Quantum free energy of two trapped particles with a quartic bond at T = 1

With ħ and Boltzmann's constant 1, H = (p_x² + p_y²)/2 + V on the whole plane, and V = 2x² + 2y² + (1/4)(x − y)⁴. Bound F = −T ln Z, where Z = tr e^(−H/T).

Bounds are rounded outwards (lower ones down, upper ones up), and the gaps between them come from the printed numbers, unless stated otherwise.

Expanded, V = (1/4)x⁴ − x³y + (3/2)x²y² − xy³ + (1/4)y⁴ + 2x² + 2y².

Take a Gaussian state centred at 0 with covariances [7/25, 1/25; 1/25, 7/25] in position and [23/17, −1/17; −1/17, 23/17] in momentum. By Wick, ⟨x⁴⟩ ≈ 0.2352, ⟨x³y⟩ ≈ 0.0336, ⟨x²y²⟩ ≈ 0.0816, ⟨xy³⟩ ≈ 0.0336, ⟨y⁴⟩ ≈ 0.2352, ⟨x²⟩ ≈ 0.2800 and ⟨y²⟩ ≈ 0.2800, so ⟨H⟩ ≈ 1.35294 + 0.05880 − 0.03360 + 0.12240 − 0.03360 + 0.05880 + 0.56000 + 0.56000 ≈ 2.64574. The covariances' product has eigenvalues (n + ½)² = 144/425, 176/425, and those Bose occupations give the entropy S = Σ[(n + 1)ln(n + 1) − n ln n] ≈ 0.72255. Any state has ⟨H⟩ − TS ≥ F (Gibbs–Bogoliubov), so F ≤ 1.9232.

Oscillator states |n,m⟩ of frequencies 5/2 and 5/2 have ⟨H⟩ = (3/50)n² + (6/25)nm + (3/50)m² + (223/100)n + (223/100)m + 217/100, whose lowest values are 2.170, 4.460, 4.460, 6.870, 6.870, 6.990. By Peierls's inequality their Boltzmann factors sum to at most Z, so all those with n, m ≤ 17 together give F ≤ 1.9617.

From below, V = (9/4)x² − (1/2)xy + (9/4)y² − 1/16 + P with P = (1/4)(x² − 2xy + y² − 1/2)² ≥ 0. Dropping P lowers every level, and leaves a harmonic well with floor −1/16, Hessian [9/2, −1/2; −1/2, 9/2] and ω² = 4, 5. The floor plus Σ T ln(2 sinh(ω/2T)), about −0.06250 + 0.85459 + 1.00500, gives F ≥ 1.7970.

Golden–Thompson, tr e^(A+B) ≤ tr e^A e^B, puts F above its classical value: Z ≤ (T/2π) ∫e^(−V/T). The first factor is 0.15915, and interval arithmetic puts the integral at most 1.4033, so F ≥ 1.4990.

Jensen's inequality for paths about their centroid (Feynman–Hibbs) smears V with variance 1/(12T) = 1/12 into (1/4)x⁴ − x³y + (3/2)x²y² − xy³ + (1/4)y⁴ + (9/4)x² − (1/2)xy + (9/4)y² + 17/48. The same formula then bounds Z from below, with an integral of at least 0.9082, so F ≤ 1.9342.

Another split, picked for its gap in a larger basis, is V = 4x² − 4xy + 4y² − 4 + P with P = (1/4)(x² − 2xy + y² − 4)². Now keep P, and let Π project on the harmonic well's states of few quanta. The levels of ΠHΠ bound F from above. Replacing P by the smaller PΠ(ΠPΠ)⁻¹ΠP (Bazley–Fox) bounds it from below, and changes only finitely many harmonic levels, so the rest sum exactly. Gaps are relative to the estimated mean energy above V's minimum, Δ ≈ 2.67.
quanta | states | F ≥ | F ≤ | gap/Δ | time
1 | 3 | 1.409 | 2.025 | 23% | <0.01 s
2 | 6 | 1.825 | 1.937 | 4.2% | <0.01 s
4 | 15 | 1.9111 | 1.9137 | 0.097% | <0.01 s
6 | 28 | 1.91284 | 1.91295 | 0.0041% | <0.01 s
8 | 45 | 1.9128801 | 1.9128839 | 0.00014% | <0.01 s
12 | 91 | 1.9128809 | 1.9128811 | 7.5×10⁻⁶% | 0.02 s
With 15 states the first levels lie in [2.1418, 2.1421], [4.1418, 4.1421], [4.639, 4.641], [6.1418, 6.1421], [6.639, 6.641], [7.499, 7.508]. With the first split, 45 states would leave an unrounded gap of 0.0017% of Δ. That split's harmonic bound beats the first row's lower bound.

These are the bounds on F over a range of temperatures, with each simple method's parameters chosen anew.
T | harmonic: F ≥ | classical: F ≥ | 91 states | Gaussian: F ≤ | Peierls: F ≤ | Hibbs: F ≤
2 | 0.361 | 0.351 | [0.590, 0.591] | 0.622 | 0.723 | 0.595
1 | 1.797 | 1.499 | [1.912, 1.913] | 1.924 | 1.962 | 1.935
1/2 | 2.040 | 1.420 | [2.129, 2.130] | 2.136 | 2.152 | 2.256
1/4 | 2.055 | 1.049 | [2.141, 2.142] | 2.148 | 2.162 | 2.796